Weighted cluster bounds for the ionic Hubbard model on a chain with four-rings, hexagons and four sites per cell at n = 1/2

Spin-½ electrons move on an infinite one-dimensional lattice with sites A, B, C and D in each cell. Each cell's bonds, with the far end's cell offset in brackets, are of three types:
  α: A–C, A–D
  β: B–C, D–B(1)
  γ: A–D(1), C–A(1)
Coordination numbers are 4 for A, 2 for B, and 3 for C and D.

  H = −Σ_bonds t T_ij + Σ_sites [U d_i + ε n_i],

with T_ij = Σ_σ (c†_iσ c_jσ + h.c.), n_i = n_i↑ + n_i↓ and d_i = n_i↑ n_i↓. Here t = 1 and U = 2; ε = 0.5 on A and B; ε = −0.5 on C and D. There are n = 1/2 electrons per site, or 2 per cell, and e is the ground-state energy per site. How well do clusters of 2 to 7 sites, and stars, bound e from below?

Bounds are rounded outwards (lower ones down, upper ones up), and levels are rounded down unless marked “about”. Unless stated otherwise, gaps and percentages come from the printed numbers.

Single bonds. Sharing each site's terms equally among its bonds writes H − μ Σ n_i, with μ = −2.5, as a sum of two-site operators h.
  α, 2 per cell (1 = A, 2 = C): h = −T_12 + 0.5 d_1 + (2/3) d_2 + 0.75 n_1 + (2/3) n_2. With N = 0 to 4 electrons the lowest levels are 0, 17/24 − (1/24)√577 ≥ −0.2926, 41/24 − (1/24)√2353 ≥ −0.3129, 65/24 − (1/24)√577 ≥ 1.7074 and 4.
  β, 2 per cell (1 = B, 2 = C): h = −T_12 + d_1 + (2/3) d_2 + 1.5 n_1 + (2/3) n_2. The levels are 0, 0, 0.3797, 49/12 − (1/12)√193 ≥ 2.9256 and 6.
  γ, 2 per cell (1 = A, 2 = D): the same h as α.
A cell has ⟨Σ n_i⟩ = 2, so e ≥ [2 × (−0.3129) + 2 × (0) + 2 × (−0.3129) − 2.5 × 2]/4 = −1.5629.

Stars. Give each site its own terms, with μ = −0.5, and half of each of its bonds. Its neighbours then enter through a single orbital 2, with hopping ½√(Σt²).
  A: Σt² = 4 × 1², so h = −T_12 + 2 d_1 + n_1, with lowest levels 0, 0.5 − 0.5√5 ≥ −0.6181, −1.1414, 2.5 − 0.5√13 ≥ 0.6972 and 4 for N = 0 to 4.
  B: Σt² = 2 × 1², so h = −√0.5 T_12 + 2 d_1 + n_1, with lowest levels 0, 0.5 − 0.5√3 ≥ −0.3661, −0.6814, 2.5 − 0.5√11 ≥ 0.8416 and 4 for N = 0 to 4.
  C and D: Σt² = 3 × 1², so h = −√0.75 T_12 + 2 d_1, with lowest levels 0, −0.5√3 ≥ −0.8661, −1.4606, 1 − 0.5√7 ≥ −0.3229 and 2 for N = 0 to 4.
So e ≥ [−1.1414 − 0.6814 + 2 × (−1.4606) − 0.5 × 2]/4 = −1.4360.

Upper bounds come from trial states. Uncorrelated sites, filled at random so as to minimize just the on-site terms, have energy −0.25. A Hartree–Fock state in a tripled cell (local spins up to 0.11, hardly any net spin) gives e ≤ −0.9956. Matrix-product states of bond dimension 16, 40 and 100 give e ≤ −0.9902, −1.0140 and −1.0247. A gap is the distance from a lower bound to −1.0247, relative to the energy −0.25 + 1.0247 = 0.7747 gained over the uncorrelated sites.

Anderson's clusters. Averaging a ground state over the lattice's symmetries keeps its energy and gives equivalent terms equal means. The equivalent sites are C ~ D. So if a cluster operator h has the same total coefficient, for each type of term, as one cell of H − μ Σ n_i, then 4e − 2μ = ⟨h⟩, which is at least the lowest level λ of h over all sectors of particle number and Sᶻ. Each bound has its own best μ, and a cluster's means refer to a mixture of the lowest states of h with the right density. Several clusters (I, II, …) may share h, and then their λ add. In equal sharing, each of them counts once for every symmetric copy that it has per cell. The table gives the lower bound on e when each total is shared equally, and when the shares are optimized. Sites are named by position, so B1 is site B of cell 1.
row | sites | shape | bonds | largest sector | equal weights | optimized | gap | seconds
(a) | A0 B0 C0; A0 C0 D1 | path; path | 1α 1β; 1α 1γ | 9 | −1.6436 | −1.4877 | 60% | 0.1
(b) | A0 B0 C0; A0 D1 B2 | path; path | 1α 1β; 1β 1γ | 9 | −1.4970 | −1.4970 | 61% | <0.1
(c) | A0 D0 B1 D1 | path | 1α 1β 1γ | 36 | −1.5115 | −1.4839 | 59% | <0.1
(d) | A0 B0 C0 A1 | star | 1α 1β 1γ | 36 | −1.4769 | −1.4769 | 58% | <0.1
(e) | A0 B0 C0 A1 D1 | 4-ring, one dangling site | 2α 1β 2γ | 100 | −1.3267 | −1.2990 | 35% | 0.1
(f) | A0 A1 D1 B2 C2 | tree | 1α 2β 1γ | 100 | −1.5487 | −1.4103 | 50% | 0.1
(g) | A0 C0 D0 A1 B1 D1 | 4-ring, two dangling sites | 3α 1β 2γ | 400 | −1.3639 | −1.3095 | 37% | 0.5
(h) | A0 B0 C0 A1 D1 B2 | 4-ring, two dangling sites | 2α 2β 2γ | 400 | −1.2624 | −1.2624 | 31% | 0.1
(i) | A0 C0 D0 A1 B1 C1 D1 | 4-ring, two 6-rings | 4α 2β 2γ | 1225 | −1.2139 | −1.1883 | 21% | 0.8
(j) | A0 B0 C0 A1 D1 B2 C2 | 4-ring, three dangling sites | 2α 3β 2γ | 1225 | −1.2989 | −1.2543 | 30% | 1
With equal weights (c), (f), (g) and (j) each lose to some smaller cluster.

Number the sites as listed, from 1. Row (a) has bonds α 13, β 23 in I and α 12, γ 13 in II. Its optimized weights, at μ = −2.66, round to
  h on I = −0.32 T_13 − 2 T_23 + 0.1 d_1 + 2 d_2 + 0.42 d_3 + 0.23 n_1 + 3.16 n_2 + 1.38 n_3.
  h on II = −1.68 T_12 − 2 T_13 + 1.9 d_1 + 1.63 d_2 + 1.95 d_3 + 2.93 n_1 + 1.35 n_2 + 1.59 n_3.
With 0, 1, 2, … electrons the lowest levels are about 0.00, −0.126, −0.134, 0.41, 1.06, 5.96, 12.06 on I; 0.00, −0.503, −0.501, 1.52, 4.42, 10.42, 17.22 on II. The proved minima give e ≥ [−0.1336 − 0.5035 − 2.66 × 2]/4 ≥ −1.4893. A separate certificate, not shown, has less rounded coefficients, and its own minima over all particle numbers give −1.4877.

Row (c) has bonds α 12, β 23, γ 14. Its optimized weights, at μ = −1.03, round to
  h = −2 T_12 − 2 T_23 − 2 T_14 + 2 d_1 + 2 d_3 + 2.7 d_2 + 1.3 d_4 + 1.53 n_1 + 1.53 n_3 + 0.95 n_2 + 0.11 n_4.
The levels are about 0.00, −2.18, −3.875, −3.863, −3.35, −0.14, 3.62, 9.60, 16.24. The proved minimum gives e ≥ [−3.8754 − 1.03 × 2]/4 ≥ −1.4839.

Row (e) has bonds α 13 45, β 23, γ 15 34. Its optimized weights, at μ = −1.02, round to
  h = −1.14 T_13 − 0.86 T_45 − 2 T_23 − 0.86 T_15 − 1.14 T_34 + d_1 + d_4 + 2 d_2 + 2.95 d_3 + 1.05 d_5 + 0.76 n_1 + 0.76 n_4 + 1.52 n_2 + 1.02 n_3 + 0.02 n_5.
The levels are about 0.00, −1.75, −3.155, −3.157, −2.69, −1.72, −0.25, 2.14, 4.84, 10.02, 16.16. The proved minimum gives e ≥ [−3.1574 − 1.02 × 2]/4 ≥ −1.2994. A separate certificate with less rounded coefficients gives −1.2990.

Row (i) has bonds α 12 13 46 47, β 35 56, γ 17 24. In its certificate, at μ = −1.44, h is the sum over rows of the coefficient times the average of the operators.
operators | equal share | mean at equal shares (uncertified) | optimized coefficient, rounded
T_ij on α bonds, total −2:
  T_12, T_47 | 1/2 | 0.90 | −0.8
  T_13, T_46 | 1/2 | 0.28 | −1.2
d_i on C and D, total 4:
  d_2, d_7 | 1/2 | 0.05 | 2.57
  d_3, d_6 | 1/2 | 0.04 | 1.43
n_i on C and D, total 1.88:
  n_2, n_7 | 1/2 | 0.56 | 0.81
  n_3, n_6 | 1/2 | 0.63 | 1.07
The terms that leave no choice add −2(T_35 + T_56)/2 − 2(T_17 + T_24)/2 + 2(d_1 + d_4)/2 + 2 d_5 + 1.94(n_1 + n_4)/2 + 1.94 n_5.
The levels are about 0.00, −0.94, −1.76, −1.870, −1.875, −1.69, −1.45, −0.50, 0.69, 2.88, 5.24, 8.18, 11.29, 14.94, 19.52. The proved minimum gives e ≥ [−1.8749 − 1.44 × 2]/4 ≥ −1.1888. A separate certificate with less rounded coefficients gives −1.1883. Equal weights let ⟨T_12⟩ exceed ⟨T_13⟩ by 0.62, and the optimum brings both to about 0.60.

Reweighting (i) gains 0.0256, or 14% of its gap at equal weights. By the unrounded bounds of separate runs, reweighting only T_ij gives 95% of that gain, only n_i gives 9% and only d_i gives under 1%. Reweighting all but T_ij gives 10%, all but n_i gives 97% and all but d_i gives 96%.

The gap 0.1636 of (i) splits among the terms of H by the difference of their uncertified means:
term | coefficient per site | mean in the bound | in the best trial state | part of the gap
T_ij on α bonds | −0.5 | 0.603 | 0.657 | −0.027
T_ij on β bonds | −0.5 | 0.784 | 0.634 | 0.075
T_ij on γ bonds | −0.5 | 1.029 | 0.788 | 0.121
d_i on C and D | 1 | 0.041 | 0.046 | 0.005
n_i on B | 0.125 | 0.326 | 0.283 | −0.005
n_i on C and D | −0.25 | 0.593 | 0.614 | −0.005
Three smaller terms, not listed, make up 0.0003.

Result: −1.1883 ≤ e ≤ −1.0247, a gap of 21%. The lower bound comes from the separate certificate for row (i). The best mean-field energy found, −0.9956, is too high by 0.0291 to 0.1927.